Nine quantum particles joined as a tree with seven leaves: bounds from springs

Nine distinguishable particles of mass 1 move in the three-dimensional continuum at zero total momentum. They are bonded along 12, 13, 24, 25, 26, 27, 28, 29, and H = Σpᵢ²/2mᵢ + Σ_bonds v(r), with ħ = 1. Bound the ground-state energy E for v = ln r and v = r.

Bounds are rounded outwards (lower ones down, upper ones up), and the constants in their formulas in the safe direction. Percentages come from the printed numbers.

If the kinetic energy is at least Σap², with each p conjugate to its bond, then E is at least the sum of the lowest levels e(a) of ap² + v. The naive split divides each particle's 1/2m equally among its bonds. Any springs kr²/2 on the bonds give a split that wastes nothing: if their ground state has ⟨r²⟩ = (3/2)D on a bond, then a = kD²/2 and p = Σₗ⟨rₗ·r⟩pₗ/⟨r²⟩ (optimized Hall–Post). In the tables D, a and e are rounded down in turn, and sums count each bond of a row. For k = 1 the normal modes' z = ω² solve (z − 1)⁵(z³ − 11z² + 25z − 9) = 0, and are 0.443, 1, 1, 1, 1, 1, 2.53, 8.02, so Σω = ΣD ≈ 10.09.
bonds | naive a | D | a
12 | 1/4 + 1/14 = 9/28 | 1.17874 | 0.69471
13 | 1/4 + 1/2 = 3/4 | 1.35051 | 0.91193
24, 25, 26, 27, 28, 29 | 1/14 + 1/2 = 4/7 | 1.26006 | 0.79387

For v = ln r, scaling gives e(a) ≥ 1.04433 + (ln a)/2. The best springs obey k ∝ 1/D, solved by iteration (0.08 s) and rounded.
bond | naive e | e at k = 1 | tuned k | D | a | e
12 | 0.4768 | 0.8621 | 1 | 1.19321 | 0.71187 | 0.8744
13 | 0.9004 | 0.9982 | 0.79 | 1.50921 | 0.89969 | 0.9914
24 (×6) | 0.7645 | 0.9289 | 0.9 | 1.32716 | 0.79260 | 0.9281
Summing over bonds gives E ≥ 5.9642 (naive), 7.4337 (k = 1) and 7.4344 (tuned k). Parabolas α + 0.312 kr²/2 that touch v lie above it, so envelope theory gives Σα + (3/2)Σω ≤ 1.0930 + 14.3283 × √0.312, and E ≤ 9.0964. A Gaussian with variances sD has ⟨H⟩ ≤ 3.5821/s + 4 ln s + 4.0619, so E ≤ 7.6206 at s = 0.896. Write it as exp(−ρ²/4s). Any function of this hyperradius ρ sees at most −0.59702∇² + 8 ln ρ − 8.4813 in 24 dimensions, the operator that reproduces those terms, so E ≤ 7.5927. On a tree, a product of two-body ground states has no cross terms, so E ≤ 8 e(1) ≤ 8.3548, as e(1) ≤ 1.04434.
Thus 7.4344 ≤ E ≤ 7.5927. Relative to ⟨T⟩ = 4, the three splits fall short by 41%, 4.0% and 4.0%, and the envelope misses by 38%. Tuning the springs closes under 1% of the gap left at k = 1.

For v = r, scaling gives e(a) ≥ 2.3381 a^(1/3). The best springs obey k ∝ 1/√D, solved by iteration (0.09 s) and rounded.
bond | naive e | e at k = 1 | tuned k | D | a | e
12 | 1.601 | 2.07076 | 1 | 1.18411 | 0.70105 | 2.07704
13 | 2.124 | 2.26734 | 0.92 | 1.40474 | 0.90771 | 2.26383
24 (×6) | 1.940 | 2.16494 | 0.96 | 1.28565 | 0.79339 | 2.16450
Summing over bonds gives E ≥ 15.365 (naive), 17.32774 (k = 1) and 17.32787 (tuned k). Parabolas α + 0.681 kr²/2 that touch v lie above it, so envelope theory gives Σα + (3/2)Σω ≤ 6.122 + 14.823 × √0.681, and E ≤ 18.355. A Gaussian with variances sD has ⟨H⟩ ≤ 3.7057/s + 14.485 √s, so E ≤ 17.379 at s = 0.64. Functions of its hyperradius see at most −0.61762∇² + 2.9877 ρ in 24 dimensions, so E ≤ 17.370. On a tree, a product of two-body ground states has no cross terms, so E ≤ 8 e(1) ≤ 18.705, as e(1) ≤ 2.33811.
Thus 17.32787 ≤ E ≤ 17.370. Relative to the best upper bound, the three splits fall short by 12%, 0.24% and 0.24%, and the envelope misses by 5.7%. Tuning the springs closes under 1% of the gap left at k = 1.